# Completing a square for each off-diagonal term: one C–O π bond and one lone pair of malonaldehyde enol with its O1–C2–C3–C4 dihedral at 30°

Malonaldehyde enol (C₃H₄O₂, SMILES O=C/C=C\O, with its heavy atoms numbered from the left), turned about its C2–C3 bond so that the dihedral O1–C2–C3–C4 is 30° (from 180°). Bond lengths in Å: O1–C2 1.21. We keep 4 electrons in 3 localized RHF/6-31G orbitals, and freeze the other 34. Filled in the mean field: 1 = sp(O1), 2 = π(O1–C2). Empty: 3 = π*(O1–C2).

H = Σ h_pq E_pq + ½ Σ (pq|rs) (E_pq E_rs − δ_qr E_ps), where E_pq = a†_p↑ a_q↑ + a†_p↓ a_q↓. It is defined by these rounded integrals, in units of 5 millihartree, with h_pq = h_qp and (pq|rs) = (qp|rs) = (rs|pq). Any others are zero.
h11 = −565, h22 = −442, h33 = −305, h23 = −91
(11|11) = 175, (11|22) = 118, (11|33) = 94, (22|22) = 115, (22|33) = 101, (33|33) = 109
(12|12) = 14, (13|13) = 9, (23|23) = 30
(11|23) = 41, (22|23) = 20, (33|23) = −2
(12|13) = 11

Proved bounds are rounded outwards, the gaps between them come from the printed numbers, and a number after “at most” is rounded up. Means, estimates and other approximate numbers below are rounded one at a time, so a list of them can miss its exact total in the last digit, and one that shows as zero may just be small. The bounds and gains that are used to compare choices come from unrounded coefficients, so a proof with rounded ones can differ from them. Choices that are combined are tuned again together, so their gains do not simply add.

The aim is to bound the lowest energy E with two up and two down electrons from below, by using the Cauchy–Schwarz inequality to trade every term that moves electrons for terms that only count them.

## A trial state

H is small enough to diagonalize numerically, so we use the ground state and its energy to choose a short trial state, allowing up to nine configurations and 30 determinants in all. For an upper bound, mix these configurations, where |2↑↓⟩ means a†_1↑ a†_1↓ a†_2↑ a†_3↓ acting on the vacuum, and so on:
φ1 = |220⟩
φ2 = |202⟩
φ3 = |2↑↓⟩ − |2↓↑⟩
φ4 = |022⟩
The determinant |220⟩ has the energy −2·565 − 2·442 + 175 + 115 + 4·118 − 2·14 = −1280. By the Slater–Condon rules, the lower triangle of ⟨φi|H + 1280|φj⟩ is
φ1: 0
φ2: 30, 182
φ3: 0, −44, 220
φ4: 9, 14, −22, 354
Take ψ = 100 φ1 − 17 φ2 − 3 φ3 − 2 φ4. Then ⟨ψ|H + 1280|ψ⟩ = −53406 and ⟨ψ|ψ⟩ = 10311, so E ≤ −1280 − 53406/10311 ≤ −1285.17.

## The terms to pay for

Write a1 = a_1↑ and b1 = a_1↓, x1 = a1†a1 and y1 = b1†b1 for their occupations, x1′ = 1 − x1, and so on. Let D be the part of H that is diagonal in these occupations. The ground state can be taken even or odd under reversing all spins. Then a term and its mirror image have the same mean, so we add their coefficients, and we average over each determinant and its mirror image. Measured from −1280, D has the values
|220⟩ 0, |2↑↓⟩ 80, |↑2↓⟩ 129, |202⟩ 182, |↑↓2⟩ 241, |022⟩ 354

The amplitude of a single hop can depend on the other occupations. Wherever the hop can act, we can rewrite it by using x + x′ = 1 and the fixed numbers of electrons: the x′ add up to 1 and the y′ add up to 1. We choose the form whose pieces will be cheapest, which usually means factors that are rarely 1 in ψ:
a3†a2: −182 + 60 x1 + 82 y1 + 40 y2 − 4 y3 becomes −86 y1′ − 44 y2′

The rest of H is then Σ t (X + X†), with these terms.

| term | X | t | 2t ⟨X⟩ in ψ |
| --- | --- | --- | --- |
| 1 | a1†b2†b1a2 | 14 | 0.00 |
| 2 | a1†b3†b1a2 | 22 | 0.00 |
| 3 | a1†b3†b1a3 | 9 | 0.00 |
| 4 | a2†b2†b1a1 | 14 | 0.09 |
| 5 | a2†b3†b1a1 | 22 | −0.03 |
| 6 | a2†b3†b2a3 | 30 | 0.05 |
| 7 | a3†b3†b1a1 | 9 | −0.35 |
| 8 | a3†b3†b2a2 | 30 | −9.89 |
| 9 | y1′a3†a2 | −86 | 0.00 |
| 10 | y2′a3†a2 | −44 | −0.44 |

## Choosing how to factor each term

If X = ±A†B, and α and β are positive with αβ ≥ t², then
α A†A + β B†B + t (X + X†) = (αA ± tB)†(αA ± tB)/α + (β − t²/α) B†B ≥ 0.
So the term can be traded for −α A†A − β B†B, which is diagonal. In a state where these two have the means p and q, the best ratio is α/β = q/p, and the trade costs 2|t| √(pq). We want the factoring with the smallest pq, among those with at most two fermion operators in each factor. To estimate p and q, use ψ, adding 0.001 to the probability of every determinant, without normalizing again, so that none is free.

Term 5, a2†b3†b1a1:
(b3a2)†(b1a1): ⟨x2y3⟩ ≈ 0.00526 and ⟨x1y1⟩ ≈ 1.00361, which costs about 3.20
−(b1†a2)†(b3†a1): ⟨x2y1′⟩ ≈ 0.00239 and ⟨x1y3′⟩ ≈ 0.97271, which costs about 2.12
(a1†a2)†(b3†b1): ⟨x1′x2⟩ ≈ 0.0034 and ⟨y1y3′⟩ ≈ 0.9737, which costs about 2.53
(b1†b3)†(a2†a1): ⟨y1′y3⟩ ≈ 0.0034 and ⟨x1x2′⟩ ≈ 0.0319, which costs about 0.46
−(a1†b3)†(a2†b1): ⟨x1′y3⟩ ≈ 0.0024 and ⟨x2′y1⟩ ≈ 0.0309, which costs about 0.38
(a1†b1†)†(a2†b3†): ⟨x1′y1′⟩ ≈ 0.0014 and ⟨x2′y3′⟩ ≈ 0.0019, which costs about 0.07
Take (a1†b1†)†(a2†b3†).

Term 8, a3†b3†b2a2:
(b3a3)†(b2a2): ⟨x3y3⟩ ≈ 0.0324 and ⟨x2y2⟩ ≈ 0.9742, which costs about 10.66
−(b2†a3)†(b3†a2): ⟨x3y2′⟩ ≈ 0.030 and ⟨x2y3′⟩ ≈ 0.972, which costs about 10.25
(a2†a3)†(b3†b2): ⟨x2′x3⟩ ≈ 0.0319 and ⟨y2y3′⟩ ≈ 0.9737, which costs about 10.57
(b2†b3)†(a3†a2): ⟨y2′y3⟩ ≈ 0.0319 and ⟨x2x3′⟩ ≈ 0.9737, which costs about 10.57
−(a2†b3)†(a3†b2): ⟨x2′y3⟩ ≈ 0.030 and ⟨x3′y2⟩ ≈ 0.972, which costs about 10.25
(a2†b2†)†(a3†b3†): ⟨x2′y2′⟩ ≈ 0.029 and ⟨x3′y3′⟩ ≈ 0.971, which costs about 10.07
Take (a2†b2†)†(a3†b3†).

Term 9, y1′a3†a2:
(b1†a3)†(b1†a2): ⟨x3y1′⟩ ≈ 0.0024 and ⟨x2y1′⟩ ≈ 0.0024, which costs about 0.41
−(a2†b1†)†(a3†b1†): ⟨x2′y1′⟩ ≈ 0.001 and ⟨x3′y1′⟩ ≈ 0.001, which costs about 0.17
(y1′)†(a3†a2): ⟨y1′⟩ ≈ 0.00339 and ⟨x2x3′⟩ ≈ 0.97371, which costs about 9.88
(a2†a3)†(y1′): ⟨x2′x3⟩ ≈ 0.0319 and ⟨y1′⟩ ≈ 0.0034, which costs about 1.79
Take −(a2†b1†)†(a3†b1†).

Term 10, y2′a3†a2:
(b2†a3)†(b2†a2): ⟨x3y2′⟩ ≈ 0.0300 and ⟨x2y2′⟩ ≈ 0.0029, which costs about 0.82
−(a2†b2†)†(a3†b2†): ⟨x2′y2′⟩ ≈ 0.0290 and ⟨x3′y2′⟩ ≈ 0.0019, which costs about 0.65
(y2′)†(a3†a2): ⟨y2′⟩ ≈ 0.0319 and ⟨x2x3′⟩ ≈ 0.9737, which costs about 15.51
(a2†a3)†(y2′): ⟨x2′x3⟩ ≈ 0.0319 and ⟨y2′⟩ ≈ 0.0319, which costs about 2.81
Take −(a2†b2†)†(a3†b2†).

## Balancing the squares

Factor the other terms by the same rule. The bound will be the lowest value of what is left of D, so no determinant may be lowered too far. Each proof is tuned with a small margin for rounding and a slight preference for small α and β, which can lower its bound a little. With the ratios that suit ψ, |2↑↓⟩ would be left at about −46.1. Shifting the ratios numerically, to make the lowest value as high as possible, gives these.

| term | t | X | α A†A | β B†B | slack in ψ |
| --- | --- | --- | --- | --- | --- |
| 1 | 14 | (a2†b1†)†(a1†b2†) | 14 x2′y1′ | 14 x1′y2′ | 0.00 |
| 2 | 22 | (a2†b1†)†(a1†b3†) | 22 x2′y1′ | 22 x1′y3′ | 0.00 |
| 3 | 9 | (a3†b1†)†(a1†b3†) | 9 x3′y1′ | 9 x1′y3′ | 0.00 |
| 4 | 14 | (a1†b1†)†(a2†b2†) | 68.6 x1′y1′ | 2.86 x2′y2′ | 0.20 |
| 5 | 22 | (a1†b1†)†(a2†b3†) | 47 x1′y1′ | 10.3 x2′y3′ | 0.00 |
| 6 | 30 | (a3†b2†)†(a2†b3†) | 30 x3′y2′ | 30 x2′y3′ | 0.10 |
| 7 | 9 | (a1†b1†)†(a3†b3†) | 242 x1′y1′ | 0.34 x3′y3′ | 0.07 |
| 8 | 30 | (a2†b2†)†(a3†b3†) | 165 x2′y2′ | 5.46 x3′y3′ | 0.03 |
| 9 | −86 | −(a2†b1†)†(a3†b1†) | 86 x2′y1′ | 86 x3′y1′ | 0.00 |
| 10 | −44 | −(a2†b2†)†(a3†b2†) | 19.36 x2′y2′ | 100 x3′y2′ | 0.19 |

What is left of D is
|220⟩ −5.8, |2↑↓⟩ −5.15, |↑2↓⟩ 66, |202⟩ −5.22, |↑↓2⟩ 173, |022⟩ −3.6
Its lowest value gives E ≥ −1280 − 5.8 = −1285.8. That is at most 0.63 below the upper bound. The slacks in the table account for 0.59, and determinants that are left above the lowest for 0.02. Rounding accounts for the remaining 0.02.

## Looking for better squares

No ratios can do much better with these squares, because they can't rule out a mixture of determinants with about these probabilities, each including its mirror image, in which the terms lower the energy by as much as the squares allow:
|220⟩ 0.956, |2↑↓⟩ 0.012, |202⟩ 0.031, |022⟩ 0.0013
These are rounded, and any under 0.000001 are left out, so they may not add up to exactly 1.

A new square can help only if it rules that mixture out.
- Another factoring can help only if its pq is smaller for the mixture.
- Putting 1 = a†a + aa† between A† and B, for any spin orbital, gives factors with one more fermion operator, which lower fewer determinants.
- A square of two products lets its term lower the energy, whatever its sign in ψ. If the term doesn't really lower the energy, add a third product that cancels the other two on ψ. Its cross terms change other terms' coefficients.

For each term, we scan all the other factorings, and all the ways to insert 1 just once in its present factoring, to find which cost least for the mixture. We also scan the terms' factors for a third product that cancels well. The candidates are the most promising few of each kind, judged by their costs and by the terms' signs in ψ.

With the best unrounded ratios, the squares so far give about −1285.76. Here are the candidates that the scan picks, with costs from the unrounded probabilities, and each with the rise from that when all the ratios are balanced again (computed, not proved).
1. Factor some of term 1 as −(b1†a1)†(b2†a2). Its cost for the mixture goes from 0.00 to 0.00. Rise: 0.00.
2. Factor some of term 2 as −(a2†b3)†(a1†b1). Its cost for the mixture goes from 0.00 to 0.00. Rise: 0.00.
3. Square a1†b1† + a2†b2† + 0.19 a3†b3† for term 4. That term's full cost for the mixture is 0.18, and it contributes 0.09 in ψ. Rise: 0.28.
4. Square a1†b1† + a2†b3† + 0.06 a2†b2† for term 5. That term's full cost for the mixture is 0.12, and it contributes −0.03 in ψ. Rise: 0.00.
5. Square a3†b2† + a2†b3† + 0.35 a2†b2† for term 6. That term's full cost for the mixture is 0.35, and it contributes 0.05 in ψ. Rise: 0.32.
We add them in turn, largest rise first, and keep up to four that each gain more than 0.03 plus 6% of the gap to the upper bound, both alone and on top of those already kept. If together they close less than 15% of that gap, we keep none.
Take candidates 3 and 5, for a bound of about −1285.19.

We scan again, and try three candidates, but none raises the bound by as much as 0.01 (computed, not proved).

## The improved proof

With |A|² = A†A, subtract
30|a3†b2† + a2†b3† + 0.35 a2†b2†|², which takes 30 x3′y2′ + 30 x2′y3′ + 3.675 x2′y2′ from D
47.4|a1†b1† + a2†b2† + 0.19 a3†b3†|², which takes 47.4 x1′y1′ + 47.4 x2′y2′ + 1.71114 x3′y3′ from D
That leaves t = −33.4 for term 4, t = 0 for term 6, t = −0.006 for term 7, t = 20.994 for term 8 and t = −23 for term 10.

| term | t | X | α A†A | β B†B | slack in ψ |
| --- | --- | --- | --- | --- | --- |
| 1 | 14 | (a2†b1†)†(a1†b2†) | 14 x2′y1′ | 14 x1′y2′ | 0.00 |
| 2 | 22 | (a2†b1†)†(a1†b3†) | 22 x2′y1′ | 22 x1′y3′ | 0.00 |
| 3 | 9 | (a3†b1†)†(a1†b3†) | 9 x3′y1′ | 9 x1′y3′ | 0.00 |
| 4 | −33.4 | (a1†b1†)†(a2†b2†) | 268 x1′y1′ | 4.17 x2′y2′ | 0.00 |
| 5 | 22 | (a1†b1†)†(a2†b3†) | 41.4 x1′y1′ | 11.7 x2′y3′ | 0.00 |
| 7 | −0.006 | (a1†b1†)†(a3†b3†) | 0.29 x1′y1′ | 0.01 x3′y3′ | 0.01 |
| 8 | 20.994 | (a2†b2†)†(a3†b3†) | 126 x2′y2′ | 3.5 x3′y3′ | 0.00 |
| 9 | −86 | −(a2†b1†)†(a3†b1†) | 86 x2′y1′ | 86 x3′y1′ | 0.00 |
| 10 | −23 | −(a2†b2†)†(a3†b2†) | 5.39 x2′y2′ | 98.2 x3′y2′ | 0.01 |

What is left of D is
|220⟩ −5.22114, |2↑↓⟩ −4.95, |↑2↓⟩ 66, |202⟩ −4.635, |↑↓2⟩ 173, |022⟩ −3.09
Its lowest value gives E ≥ −1280 − 5.22114 = −1285.22114. That is at most 0.06 below the upper bound. The slacks in the table account for 0.02, the squares of three products for 0.00, and determinants that are left above the lowest for 0.02. Rounding accounts for the remaining 0.02.

## Result

So, rounding outwards, −1285.23 ≤ E ≤ −1285.17 is proved for this Hamiltonian. The window is 0.06 wide (about 0.30 millihartree), against the 5.17 by which the upper bound lies below the lowest determinant. Diagonalizing in floating point gives E ≈ −1285.19, which isn't part of the proof.

# The same method for 5 electrons in 5 orbitals of CrH₃

CrH₃, trigonal planar at the metal. It lies in the xz plane. Bond lengths in Å: Cr–H2 1.65. We keep 5 electrons in 5 localized ROHF/def2-SVP orbitals of the quartet, and freeze the other 22. Filled in the mean field: 1 = σ(Cr–H2). Half filled: 2 = dxy(Cr), 3 = dyz(Cr), 4 = d(Cr). Empty: 5 = σ*(Cr–H2). Only the repulsion integrals that round to at least 40 millihartree in size are kept, and the mean field of the others is included in h.

H = Σ h_pq E_pq + ½ Σ (pq|rs) (E_pq E_rs − δ_qr E_ps), where E_pq = a†_p↑ a_q↑ + a†_p↓ a_q↓. It is defined by these rounded integrals, in units of 10 millihartree, with h_pq = h_qp and (pq|rs) = (qp|rs) = (rs|pq). Any others are zero.
h11 = −213, h22 = −286, h33 = −290, h44 = −282, h55 = −252, h14 = −8, h15 = −34
(11|11) = 54, (11|22) = 37, (11|33) = 39, (11|44) = 37, (11|55) = 39, (22|22) = 82, (22|33) = 76, (22|44) = 76, (22|55) = 65, (33|33) = 82, (33|44) = 76, (33|55) = 65, (44|44) = 78, (44|55) = 63, (55|55) = 62
(15|15) = 7
(11|15) = −5, (22|15) = 13, (33|14) = 4, (33|15) = 13, (44|14) = 4, (44|15) = 13, (55|15) = 11

The aim is to bound the lowest energy E with four up and one down electron from below, by using the Cauchy–Schwarz inequality to trade every term that moves electrons for terms that only count them.

## A trial state

H is small enough to diagonalize numerically, so we use the ground state and its energy to choose a short trial state, allowing up to nine configurations and 30 determinants in all. For an upper bound, mix these configurations, where |2↑↑↑0⟩ means a†_1↑ a†_1↓ a†_2↑ a†_3↑ a†_4↑ acting on the vacuum, and so on:
φ1 = |2↑↑↑0⟩
φ2 = |0↑↑↑2⟩
φ3 = |↑↑↑↑↓⟩ − |↓↑↑↑↑⟩
The determinant |2↑↑↑0⟩ has the energy −2·213 − 286 − 290 − 282 + 54 + 2·37 + 2·39 + 2·37 + 76 + 76 + 76 = −776. By the Slater–Condon rules, the lower triangle of ⟨φi|H + 776|φj⟩ is
φ1: 0
φ2: 7, 90
φ3: 0, −32, 66
Take ψ = 20 φ1 − 2 φ2 − φ3. Then ⟨ψ|H + 776|ψ⟩ = −262 and ⟨ψ|ψ⟩ = 406, so E ≤ −776 − 262/406 ≤ −776.64.

## The terms to pay for

Measured from −776, D has the values
|2↑↑↑0⟩ 0, |2↑↑0↑⟩ 5, |2↑0↑↑⟩ 7, |20↑↑↑⟩ 7, |↑↓↑↑↑⟩ 19, |↑↑↓↑↑⟩ 19, |↑↑↑↓↑⟩ 19, |↑↑20↑⟩ 21, |↑2↑0↑⟩ 23, |↑02↑↑⟩ 23, |↑0↑2↑⟩ 23, |↑↑02↑⟩ 25, |↓↑↑↑↑⟩ 26, |↑↑↑↑↓⟩ 26, |↑20↑↑⟩ 27, |↑↑↑02⟩ 28, |↑0↑↑2⟩ 28, |↑↑2↑0⟩ 29, |↑↑0↑2⟩ 30, |↑2↑↑0⟩ 31, |↑↑↑20⟩ 31, |0↑↑↑2⟩ 90, |0↑2↑↑⟩ 96, |0↑↑2↑⟩ 98, |02↑↑↑⟩ 100

The amplitude of a single hop can depend on the other occupations. Wherever the hop can act, we can rewrite it by using x + x′ = 1 and the fixed numbers of electrons: the x′ add up to 1 and the y add up to 1. We choose the form whose pieces will be cheapest, which usually means factors that are rarely 1 in ψ:
a4†a1: −8 + 4 x3 + 4 y3 + 4 y4 becomes −4 y1 − 4 y2 − 4 y5
b4†b1: −8 + 4 x3 + 4 y3 + 4 x4 becomes −4 x3′ − 4 x4′
a5†a1: −34 − 5 y1 + 13 x2 + 13 y2 + 13 x3 + 13 y3 + 13 x4 + 13 y4 + 11 y5 becomes 18 y2 + 18 y3 + 18 y4 + 16 y5
b5†b1: −34 − 5 x1 + 13 x2 + 13 y2 + 13 x3 + 13 y3 + 13 x4 + 13 y4 + 11 x5 becomes 16 x1′ − 2 x2′ − 2 x3′ − 2 x4′

The rest of H is then Σ t (X + X†), with these terms.

| term | X | t | 2t ⟨X⟩ in ψ |
| --- | --- | --- | --- |
| 1 | a1†b5†b1a5 | 7 | 0.03 |
| 2 | a5†b5†b1a1 | 7 | −1.38 |
| 3 | y1a4†a1 | −4 | 0.00 |
| 4 | y2a4†a1 | −4 | 0.00 |
| 5 | y5a4†a1 | −4 | 0.00 |
| 6 | x3′b4†b1 | −4 | 0.00 |
| 7 | x4′b4†b1 | −4 | 0.00 |
| 8 | y2a5†a1 | 18 | 0.00 |
| 9 | y3a5†a1 | 18 | 0.00 |
| 10 | y4a5†a1 | 18 | 0.00 |
| 11 | y5a5†a1 | 16 | −0.16 |
| 12 | x1′b5†b1 | 16 | −0.16 |
| 13 | x2′b5†b1 | −2 | 0.00 |
| 14 | x3′b5†b1 | −2 | 0.00 |
| 15 | x4′b5†b1 | −2 | 0.00 |

## Choosing how to factor each term

Term 1, a1†b5†b1a5:
(b5a1)†(b1a5): ⟨x1y5⟩ ≈ 0.0065 and ⟨x5y1⟩ ≈ 0.0065, which costs about 0.09
−(b1†a1)†(b5†a5): ⟨x1y1′⟩ ≈ 0.0185 and ⟨x5y5′⟩ ≈ 0.0185, which costs about 0.26
(a5†a1)†(b5†b1): ⟨x1x5′⟩ ≈ 0.993 and ⟨y1y5′⟩ ≈ 0.993, which costs about 13.90
(b1†b5)†(a1†a5): ⟨y1′y5⟩ ≈ 0.017 and ⟨x1′x5⟩ ≈ 0.017, which costs about 0.24
−(a5†b5)†(a1†b1): ⟨x5′y5⟩ ≈ 0.0035 and ⟨x1′y1⟩ ≈ 0.0035, which costs about 0.05
(a5†b1†)†(a1†b5†): ⟨x5′y1′⟩ ≈ 0.0065 and ⟨x1′y5′⟩ ≈ 0.0065, which costs about 0.09
Take −(a5†b5)†(a1†b1).

Term 2, a5†b5†b1a1:
(b5a5)†(b1a1): ⟨x5y5⟩ ≈ 0.0139 and ⟨x1y1⟩ ≈ 0.9892, which costs about 1.64
−(b1†a5)†(b5†a1): ⟨x5y1′⟩ ≈ 0.0259 and ⟨x1y5′⟩ ≈ 1.0012, which costs about 2.25
(a1†a5)†(b5†b1): ⟨x1′x5⟩ ≈ 0.01732 and ⟨y1y5′⟩ ≈ 0.99268, which costs about 1.84
(b1†b5)†(a5†a1): ⟨y1′y5⟩ ≈ 0.01732 and ⟨x1x5′⟩ ≈ 0.99268, which costs about 1.84
−(a1†b5)†(a5†b1): ⟨x1′y5⟩ ≈ 0.0109 and ⟨x5′y1⟩ ≈ 0.9862, which costs about 1.45
(a1†b1†)†(a5†b5†): ⟨x1′y1′⟩ ≈ 0.0139 and ⟨x5′y5′⟩ ≈ 0.9892, which costs about 1.64
Take −(a1†b5)†(a5†b1).

Term 8, y2a5†a1:
(b2a5)†(b2a1): ⟨x5y2⟩ ≈ 0.004 and ⟨x1y2⟩ ≈ 0.004, which costs about 0.14
−(a1†b2)†(a5†b2): ⟨x1′y2⟩ ≈ 0.001 and ⟨x5′y2⟩ ≈ 0.001, which costs about 0.04
(y2)†(a5†a1): ⟨y2⟩ ≈ 0.005 and ⟨x1x5′⟩ ≈ 0.993, which costs about 2.54
(a1†a5)†(y2): ⟨x1′x5⟩ ≈ 0.017 and ⟨y2⟩ ≈ 0.005, which costs about 0.33
Take −(a1†b2)†(a5†b2).

Term 11, y5a5†a1:
(b5a5)†(b5a1): ⟨x5y5⟩ ≈ 0.0139 and ⟨x1y5⟩ ≈ 0.0065, which costs about 0.30
−(a1†b5)†(a5†b5): ⟨x1′y5⟩ ≈ 0.0109 and ⟨x5′y5⟩ ≈ 0.0035, which costs about 0.20
(y5)†(a5†a1): ⟨y5⟩ ≈ 0.01732 and ⟨x1x5′⟩ ≈ 0.99268, which costs about 4.20
(a1†a5)†(y5): ⟨x1′x5⟩ ≈ 0.0173 and ⟨y5⟩ ≈ 0.0173, which costs about 0.55
Take −(a1†b5)†(a5†b5).

## Balancing the squares

Factor the other terms by the same rule. With the ratios that suit ψ, |↓↑↑↑↑⟩ would be left at about −11.5. Shifting the ratios numerically, to make the lowest value as high as possible, gives these.

| term | t | X | α A†A | β B†B | slack in ψ |
| --- | --- | --- | --- | --- | --- |
| 1 | 7 | −(a5†b5)†(a1†b1) | 7.82 x5′y5 | 6.27 x1′y1 | 0.07 |
| 2 | 7 | −(a1†b5)†(a5†b1) | 61 x1′y5 | 0.81 x5′y1 | 0.02 |
| 3 | −4 | −(a1†b1)†(a4†b1) | 3.56 x1′y1 | 4.5 x4′y1 | 0.01 |
| 4 | −4 | −(a1†b2)†(a4†b2) | 4 x1′y2 | 4 x4′y2 | 0.00 |
| 5 | −4 | −(a1†b5)†(a4†b5) | 0.8 x1′y5 | 20 x4′y5 | 0.01 |
| 6 | −4 | (a3†b4)†(a3†b1) | 4 x3′y4 | 4 x3′y1 | 0.00 |
| 7 | −4 | (a4†b4)†(a4†b1) | 19.7 x4′y4 | 0.82 x4′y1 | 0.00 |
| 8 | 18 | −(a1†b2)†(a5†b2) | 18 x1′y2 | 18 x5′y2 | 0.00 |
| 9 | 18 | −(a1†b3)†(a5†b3) | 18 x1′y3 | 18 x5′y3 | 0.00 |
| 10 | 18 | −(a1†b4)†(a5†b4) | 18 x1′y4 | 18 x5′y4 | 0.00 |
| 11 | 16 | −(a1†b5)†(a5†b5) | 13.55 x1′y5 | 18.9 x5′y5 | 0.02 |
| 12 | 16 | (a1†b5)†(a1†b1) | 15.15 x1′y5 | 16.9 x1′y1 | 0.03 |
| 13 | −2 | (a2†b5)†(a2†b1) | 2 x2′y5 | 2 x2′y1 | 0.00 |
| 14 | −2 | (a3†b5)†(a3†b1) | 2 x3′y5 | 2 x3′y1 | 0.00 |
| 15 | −2 | (a4†b5)†(a4†b1) | 8.4 x4′y5 | 0.48 x4′y1 | 0.00 |

What is left of D is
|2↑↑↑0⟩ −0.81, |2↑↑0↑⟩ −0.8, |2↑0↑↑⟩ 1, |20↑↑↑⟩ 5, |↑↓↑↑↑⟩ 19, |↑↑↓↑↑⟩ 19, |↑↑↑↓↑⟩ −0.7, |↑↑20↑⟩ 21, |↑2↑0↑⟩ 19, |↑02↑↑⟩ 23, |↑0↑2↑⟩ 23, |↑↑02↑⟩ 21, |↓↑↑↑↑⟩ −0.73, |↑↑↑↑↓⟩ −0.72, |↑20↑↑⟩ 27, |↑↑↑02⟩ −0.4, |↑0↑↑2⟩ 26, |↑↑2↑0⟩ 11, |↑↑0↑2⟩ 28, |↑2↑↑0⟩ 13, |↑↑↑20⟩ 13, |0↑↑↑2⟩ −0.5, |0↑2↑↑⟩ 78, |0↑↑2↑⟩ 80, |02↑↑↑⟩ 78
Its lowest value gives E ≥ −776 − 0.81 = −776.81. That is at most 0.17 below the upper bound. The slacks in the table account for 0.16, and determinants that are left above the lowest for 0.00. Rounding accounts for the remaining 0.01.

## Looking for better squares

No ratios can do much better with these squares, because they can't rule out a mixture of determinants with about these probabilities, in which the terms lower the energy by as much as the squares allow:
|2↑↑↑0⟩ 0.958, |2↑↑0↑⟩ 0.0086, |↑↑↑↓↑⟩ 0.00035, |↓↑↑↑↑⟩ 0.011, |↑↑↑↑↓⟩ 0.0088, |↑↑↑02⟩ 0.00048, |0↑↑↑2⟩ 0.012
These are rounded, and any under 0.000001 are left out, so they may not add up to exactly 1.

With the best unrounded ratios, the squares so far give about −776.80. Here are the candidates that the scan picks, with costs from the unrounded probabilities, and each with the rise from that when all the ratios are balanced again (computed, not proved).
1. Factor some of term 1 as (a5†b1†)†(a1†b5†). Its cost for the mixture goes from 0.14 to 0.14. Rise: 0.00.
2. Square a5†b5 − a1†b1 − a1†b5 for term 1. That term's full cost for the mixture is 0.14, and it contributes 0.03 in ψ. Rise: 0.14.
3. Factor some of term 2 as (a1†b1†)†(a5†b5†). Its cost for the mixture goes from 1.53 to 1.53. Rise: 0.00.
4. Square a1†b5 − a5†b5 + a1†b1 for term 11. That term's full cost for the mixture is 0.34, and it contributes −0.16 in ψ. Rise: 0.14.
5. Square a1†b5 + a1†b1 − a5†b5 for term 12. That term's full cost for the mixture is 0.37, and it contributes −0.16 in ψ. Rise: 0.14.
Take candidate 2, for a bound of about −776.66.

We scan again, and try four candidates, but none raises the bound by as much as 0.01 (computed, not proved).

## The improved proof

With |A|² = A†A, subtract
14.4|a5†b5 − a1†b1 − a1†b5|², which takes 14.4 x5′y5 + 14.4 x1′y1 + 14.4 x1′y5 from D
That leaves t = −7.4 for term 1, t = 1.6 for term 11 and t = 1.6 for term 12.

| term | t | X | α A†A | β B†B | slack in ψ |
| --- | --- | --- | --- | --- | --- |
| 1 | −7.4 | −(a5†b5)†(a1†b1) | 9.16 x5′y5 | 5.98 x1′y1 | 0.00 |
| 2 | 7 | −(a1†b5)†(a5†b1) | 73 x1′y5 | 0.68 x5′y1 | 0.01 |
| 3 | −4 | −(a1†b1)†(a4†b1) | 3.78 x1′y1 | 4.24 x4′y1 | 0.01 |
| 4 | −4 | −(a1†b2)†(a4†b2) | 4 x1′y2 | 4 x4′y2 | 0.00 |
| 5 | −4 | −(a1†b5)†(a4†b5) | 0.77 x1′y5 | 21 x4′y5 | 0.01 |
| 6 | −4 | (a3†b4)†(a3†b1) | 4 x3′y4 | 4 x3′y1 | 0.00 |
| 7 | −4 | (a4†b4)†(a4†b1) | 19.6 x4′y4 | 0.82 x4′y1 | 0.00 |
| 8 | 18 | −(a1†b2)†(a5†b2) | 18 x1′y2 | 18 x5′y2 | 0.00 |
| 9 | 18 | −(a1†b3)†(a5†b3) | 18 x1′y3 | 18 x5′y3 | 0.00 |
| 10 | 18 | −(a1†b4)†(a5†b4) | 18 x1′y4 | 18 x5′y4 | 0.00 |
| 11 | 1.6 | −(a1†b5)†(a5†b5) | 0.85 x1′y5 | 3.02 x5′y5 | 0.00 |
| 12 | 1.6 | (a1†b5)†(a1†b1) | 1.05 x1′y5 | 2.44 x1′y1 | 0.00 |
| 13 | −2 | (a2†b5)†(a2†b1) | 2 x2′y5 | 2 x2′y1 | 0.00 |
| 14 | −2 | (a3†b5)†(a3†b1) | 2 x3′y5 | 2 x3′y1 | 0.00 |
| 15 | −2 | (a4†b5)†(a4†b1) | 6.7 x4′y5 | 0.6 x4′y1 | 0.00 |

What is left of D is
|2↑↑↑0⟩ −0.68, |2↑↑0↑⟩ −0.66, |2↑0↑↑⟩ 1, |20↑↑↑⟩ 5, |↑↓↑↑↑⟩ 19, |↑↑↓↑↑⟩ 19, |↑↑↑↓↑⟩ −0.6, |↑↑20↑⟩ 21, |↑2↑0↑⟩ 19, |↑02↑↑⟩ 23, |↑0↑2↑⟩ 23, |↑↑02↑⟩ 21, |↓↑↑↑↑⟩ −0.6, |↑↑↑↑↓⟩ −0.58, |↑20↑↑⟩ 27, |↑↑↑02⟩ 0.3, |↑0↑↑2⟩ 26, |↑↑2↑0⟩ 11, |↑↑0↑2⟩ 28, |↑2↑↑0⟩ 13, |↑↑↑20⟩ 13, |0↑↑↑2⟩ −0.07, |0↑2↑↑⟩ 78, |0↑↑2↑⟩ 80, |02↑↑↑⟩ 78
Its lowest value gives E ≥ −776 − 0.68 = −776.68. That is at most 0.04 below the upper bound. The slacks in the table account for 0.03, the squares of three products for 0.00, and determinants that are left above the lowest for 0.01.

## Result

So −776.68 ≤ E ≤ −776.64 is proved for this Hamiltonian. The window is 0.04 wide (about 0.40 millihartree), against the 0.64 by which the upper bound lies below the lowest determinant. Diagonalizing in floating point gives E ≈ −776.66, which isn't part of the proof.